A one-dimensional cluster ABCD with contact forces

The real line holds one particle A of mass 1, one particle B of mass 1, one particle C of mass 9 and a fixed centre D. H = Σpᵢ²/2mᵢ + Σgᵢⱼδ(xᵢ − xⱼ) over six pairs (ħ = 1), where g(AB) = 1, g(AC) = −2, g(AD) = −2, g(BC) = −1, g(BD) = −3 and g(CD) = −1. Is ABCD stable, and where is the bottom E of its spectrum?

Decimal bounds, including those on the margin of stability, are rounded outwards (lower ones down, upper ones up). Percentages come from the printed bounds.

A pair of reduced mass μ has the cusp exp(−κ|x|), with κ = −μg: κ(AB) = −1 × 1/2 = −1/2, κ(AC) = 2 × 9/10 = 9/5, κ(AD) = 2 × 1 = 2, κ(BC) = 1 × 9/10 = 9/10, κ(BD) = 3 × 1 = 3 and κ(CD) = 1 × 9 = 9. So AC is bound at −½ × 9/5 × 2 = −9/5, AD is bound at −½ × 2 × 2 = −2, BC is bound at −½ × 9/10 × 1 = −9/20, BD is bound at −½ × 3 × 3 = −9/2 and CD is bound at −½ × 9 × 1 = −9/2.

Share each particle's kinetic energy equally among its attractive pairs (two for A, two for B, three for C), which then have reduced masses μ(AC) = 54/29, μ(AD) = 2, μ(BC) = 54/29, μ(BD) = 2 and μ(CD) = 27. Dropping the AB repulsion leaves E ≥ −Σμg²/2 = −1807/58 ≥ −31.1552.

Barta: E is at least the least Hψ/ψ of any positive ψ. The product ψ of the six cusps cancels every δ, and decays in each gap at the rate a = Σκ of the pairs spanning it. With vᵢ = −∂ᵢ ln ψ/mᵢ, the twelve orderings up to reflection have
ordering | a | v | Hψ/ψ = −Σ½mv² | probability, rounded to sum to 1
ABCD | 33/10, 77/10, 14 | −33/10, −22/5, −7/10, 0 | −1733/100 | 0.0796
ABDC | 33/10, 77/10, 117/10 | −33/10, −22/5, 0, 13/10 | −2273/100 | 0.0953
ACBD | 33/10, 57/5, 14 | −33/10, −9/10, −13/5, 0 | −1247/100 | 0.0538
ACDB | 33/10, 57/5, 17/5 | −33/10, −9/10, 0, 17/5 | −1487/100 | 0.2214
ADBC | 33/10, 133/10, 117/10 | −33/10, 0, 8/5, 13/10 | −1433/100 | 0.0551
ADCB | 33/10, 133/10, 17/5 | −33/10, 0, 11/10, 17/5 | −1667/100 | 0.1898
BACD | 17/5, 77/10, 14 | −17/5, −43/10, −7/10, 0 | −1723/100 | 0.0773
BADC | 17/5, 77/10, 117/10 | −17/5, −43/10, 0, 13/10 | −2263/100 | 0.0924
BCAD | 17/5, 133/10, 14 | −17/5, −11/10, −7/10, 0 | −1147/100 | 0.0447
BDAC | 17/5, 57/5, 117/10 | −17/5, 0, −3/10, 13/10 | −1343/100 | 0.0624
CABD | 117/10, 57/5, 14 | −13/10, 3/10, −13/5, 0 | −1103/100 | 0.0152
CBAD | 117/10, 133/10, 14 | −13/10, −8/5, −7/10, 0 | −913/100 | 0.0130
The least value, in ABDC, proves E ≥ −2273/100 = −22.7300. The probabilities go as 1/Πa, and averaging with their unrounded values gives E ≤ −16.5221.

The v need not be a gradient. Squaring ∂ᵢ + mᵢvᵢ proves E ≥ −max Σ½mv² whenever the separation speeds of two neighbours, before and after their exchange, add up to at least −2g: −2 for AB, 4 for AC, 4 for AD, 2 for BC, 6 for BD and 2 for CD. The centre D keeps v = 0. The optimum rounds to this, with v reversed and negated in mirror images.
ordering | v | Σ½mv²
ABCD | −3.1, −4.14, −0.87, 0 | 16.78085
ABDC | −2.7, −3.87, 0, 1.13 | 16.8795
ACBD | −3.54, −1.28, −2.55, 0 | 16.88985
ACDB | −3.67, −0.96, 0, 3.45 | 16.8329
ADBC | −2.9, 0, 2.13, 1.51 | 16.7339
ADCB | −3.23, 0, 1.04, 3.66 | 16.78145
BACD | −3.17, −4.13, −0.85, 0 | 16.80415
BADC | −2.85, −3.68, 0, 1.15 | 16.7837
BCAD | −3.62, −1.49, −0.77, 0 | 16.8391
BDAC | −3.22, 0, 0.32, 1.61 | 16.89985
CABD | −1.7, 0.04, −2.78, 0 | 16.87
CBAD | −1.79, −1.92, −1.1, 0 | 16.86665
In ACDB, for instance, AC has 2.71 + 1.29 = 4 with CADB, CD has 0.96 + 1.04 = 2 with ADCB and DB has 3.45 + 2.55 = 6 with ACBD. Hence E ≥ −16.89985.

For an upper bound, let the rate in a gap depend freely on the two groups that it separates: a = 3.2 for A–BCD, 3.4 for B–ACD, 11.9 for C–ABD, 14.8 for D–ABC, 7.2 for AB–CD, 12.2 for AC–BD and 13.9 for AD–BC.
ordering | probability, rounded to sum to 1 | v | Σ½mv² | contacts Σga
ABCD | 0.0841 | −3.2, −4, −38/45, 0 | 16.33 | 3.2 − 7.2 − 14.8 = −18.8
ABDC | 0.1046 | −3.2, −4, 0, 119/90 | 20.99 | 3.2 − 21.6 − 11.9 = −30.3
ACBD | 0.0496 | −3.2, −1, −2.6, 0 | 13.00 | −6.4 − 12.2 − 44.4 = −63
ACDB | 0.2161 | −3.2, −1, 0, 3.4 | 15.40 | −6.4 − 12.2 − 10.2 = −28.8
ADBC | 0.0542 | −3.2, 0, 2, 119/90 | 14.99 | −6.4 − 41.7 − 11.9 = −60
ADCB | 0.1896 | −3.2, 0, 7/6, 3.4 | 17.03 | −6.4 − 13.9 − 3.4 = −23.7
BACD | 0.0792 | −3.4, −3.8, −38/45, 0 | 16.21 | 3.4 − 14.4 − 14.8 = −25.8
BADC | 0.0985 | −3.4, −3.8, 0, 119/90 | 20.87 | 3.4 − 14.4 − 11.9 = −22.9
BCAD | 0.0410 | −3.4, −7/6, −0.9, 0 | 12.31 | −3.4 − 27.8 − 29.6 = −60.8
BDAC | 0.0581 | −3.4, 0, 0.3, 119/90 | 13.69 | −10.2 − 24.4 − 23.8 = −58.4
CABD | 0.0133 | −119/90, −0.3, −2.6, 0 | 11.29 | −23.8 + 12.2 − 44.4 = −56
CBAD | 0.0117 | −119/90, −2, −0.9, 0 | 10.27 | −11.9 + 13.9 − 29.6 = −27.6
The unrounded entries give E ≤ −16.6086, and sums of 3, 8 and 24 such functions give −16.6219, −16.6561 and −16.6834 (1.3 s).

Against E ≤ −16.6834, relative gaps are 87% for shared kinetic energy, 36% for Barta and 0.81% for the unrounded v, whose bound is −16.8178 (30 ms). Dropping the AB repulsion lowers that to −18.468. Uncertified, the optimum's multipliers (and the trial state) give probability 0.205 (0.209) to ACDB, 0.193 (0.190) to ADCB and 0.124 (0.112) to ABDC, the trial state's three likeliest orderings, while ⟨δ⟩ is 1.47 (1.51) for AB, 2.98 (2.92) for AC, 3.08 (3.03) for AD, 2.87 (2.80) for BC, 3.38 (3.36) for BD and 9.98 (10.08) for CD.

The same bound on the fragments gives thresholds of at least −11.6332 for A + BCD, at least −11.2876 for B + ACD, −63/10 for AC + BD, at least −5.5051 for C + ABD, −9/2 for AB + CD, −49/20 for AD + BC and at least −1.8690 for D + ABC. So ABCD is stable, by at least 5.0502, or about 30% of |E|.